Magnetization steps of spins 1 and 3/2 on a wheel of 8 with spokes to alternate sites

Sites 1…8 have spin s = 1; site 9 has spin s = 3/2. H = Σ J Sᵢ·Sⱼ over 12 bonds:
J = 3 on 1–9, 3–9, 5–9, 7–9
J = 2 on 1–2, 1–8, 2–3, 3–4, 4–5, 5–6, 6–7, 7–8
Bound the lowest energy E(S) of each total spin. With M the total Sᶻ, which M are provably the ground state's in H − hM?

Bounds on E(S) are rounded outwards (lower ones down, upper ones up), and the largest ε is rounded up. Gaps, steps and percentages come from the printed numbers.

The polarized state has E(19/2) = 8×2 + 4×4.5 = 34. A magnon Σ uᵢS⁻ᵢ lowers this by ε if εuᵢ = Σⱼ J sⱼ(uᵢ − uⱼ). Here Σⱼ J sⱼ is 8.5 on {1,3,5,7}, 4 on {2,4,6,8} and 12 on {9}, which leads to ε(ε − 4)(ε − 17/2)(ε² − (25/2)ε + 26)²(ε² − (49/2)ε + 114) = 0. The largest ε is the top root of ε² − (49/2)ε + 114, just under 18.2553. With each spin split into 2s spins 1/2, magnons are bosons whose hard cores and SᶻSᶻ repulsion (J > 0) only raise the energy, so E(19/2 − k) ≥ 34 − 18.2553k, and ε is the saturation field.

For S = 7/2, split H − 4.8M into solvable pieces, whose minima add up to a lower bound. S(A) sums the spins on the sites A, and a ⊗ b → c gives the sizes of two spins and of their sum. M′ is a piece's own M:
  0.6 S₁·S₂ − 0.6M′ is least at 1 ⊗ 1 → 0: 0.6×(−2) − 0.6×0 = −1.2; likewise S₁·S₈, S₂·S₃, S₃·S₄, S₄·S₅, S₅·S₆, S₆·S₇ and S₇·S₈
  0.6 S₁·S(2,8) − 1.2M′ is least at 1 ⊗ 2 → 1: 0.6×(−3) − 1.2×1 = −3; likewise S₃·S(2,4), S₅·S(4,6) and S₇·S(6,8)
  1.4 S₉·S(1,3,5,7) is least at 3/2 ⊗ 4 → 5/2: 1.4×(−7.5) = −10.5
  0.8 S(1,3)·S(2,9) − 1.2M′ is least at 2 ⊗ 5/2 → 1/2: 0.8×(−7) − 1.2×(1/2) = −6.2; likewise S(1,7)·S(8,9), S(3,5)·S(4,9) and S(5,7)·S(6,9)
Bonds in several pieces get their full J: 0.8 + 2×0.6 = 2 on 1–2; 1.4 + 2×0.8 = 3 on 1–9 (and bonds equivalent by symmetry). The pieces' fields total 3×1.2 + 2×0.6 = 4.8 on 1…8; 4×1.2 = 4.8 on 9. The sum is −8×1.2 − 4×3 − 10.5 − 4×6.2 = −56.9, so at M = S, E(S) ≥ −56.9 + 4.8S.

A moment bound minimizes ⟨H⟩ requiring only ⟨O†O⟩ ≥ 0 for spin polynomials O of a given degree (at degree 3, scalars and vectors on connected sites), and that S² acts as S(S+1) in the moments used. From degree 2 it also uses two facts about a sector's lowest state: ⟨[H, Sᵢ·Sⱼ×Sₖ]⟩ = 0, and ⟨[O, [H, O]]⟩ ≥ 0 for O = Σ c Sᵢ·Sⱼ. At S = 7/2 the sizes are 8 (<0.1 s), 113 (0.1 s) and 429 (0.3 s) moments. Certified bounds on E(S), with the pieces retuned for each S:
S | multiplets | magnons ≥ | pieces ≥ | degree 1 ≥ | degree 2 ≥ | degree 3 ≥ | trial ≤
17/2 | 8 | 15.744 | 15.250 | −14.302 | 15.660 | 15.744 | 15.745
15/2 | 36 | −2.511 | −0.500 | −26.058 | 0.408 | 0.615 | 0.626
13/2 | 112 | −20.766 | −14.000 | −36.073 | −11.734 | −11.367 | −11.324
11/2 | 265 | −39.022 | −25.486 | −44.553 | −20.887 | −20.489 | −20.403
9/2 | 496 | −57.277 | −34.327 | −51.614 | −28.373 | −27.999 | −27.904
7/2 | 748 | −75.532 | −40.100 | −57.326 | −34.391 | −34.080 | −33.993
5/2 | 904 | −93.788 | −43.500 | −61.733 | −39.019 | −38.795 | −38.728
3/2 | 841 | −112.043 | −43.500 | −64.864 | −42.249 | −42.135 | −42.118
1/2 | 512 | −130.298 | −43.500 | −59.826 | −39.359 | −39.076 | −38.881

Relative to the spectrum's width, about 34 + 42.118 = 76.118, the worst gaps to the trial energies are 120% for magnons (at S = 1/2), 8.4% for pieces (at S = 9/2), 39% for degree 1 (at S = 17/2), 0.64% for degree 2 (at S = 11/2) and 0.26% for degree 3 (at S = 1/2).

M = S is lowest wherever its trial energy − hS is below the lower bound − hS′ of every other spin S′. That proves these steps below saturation:
  M = 3/2 between h = 0 and −38.795 + 42.118 = 3.323
  M = 5/2 between h = −38.728 + 42.135 = 3.407 and −34.08 + 38.728 = 4.648
  M = 7/2 between h = −33.993 + 38.795 = 4.802 and −27.999 + 33.993 = 5.994
  M = 9/2 between h = −27.904 + 34.08 = 6.176 and −20.489 + 27.904 = 7.415
  M = 11/2 between h = −20.403 + 27.999 = 7.596 and −11.367 + 20.403 = 9.036
  M = 13/2 between h = −11.324 + 20.489 = 9.165 and 0.615 + 11.324 = 11.939
  M = 15/2 between h = 0.626 + 11.367 = 11.993 and 15.744 − 0.626 = 15.118
  M = 17/2 between h = 15.745 − 0.615 = 15.13 and 34 − 15.745 = 18.255
The widest of these, at 3/19 of the full M, spans 18% of the saturation field. With the upper and lower bounds swapped, the same test shows that S = 1/2 is never lowest at any h ≥ 0. The graph is bipartite, so Lieb–Mattis gives S = 3/2 at h = 0 without any numerics.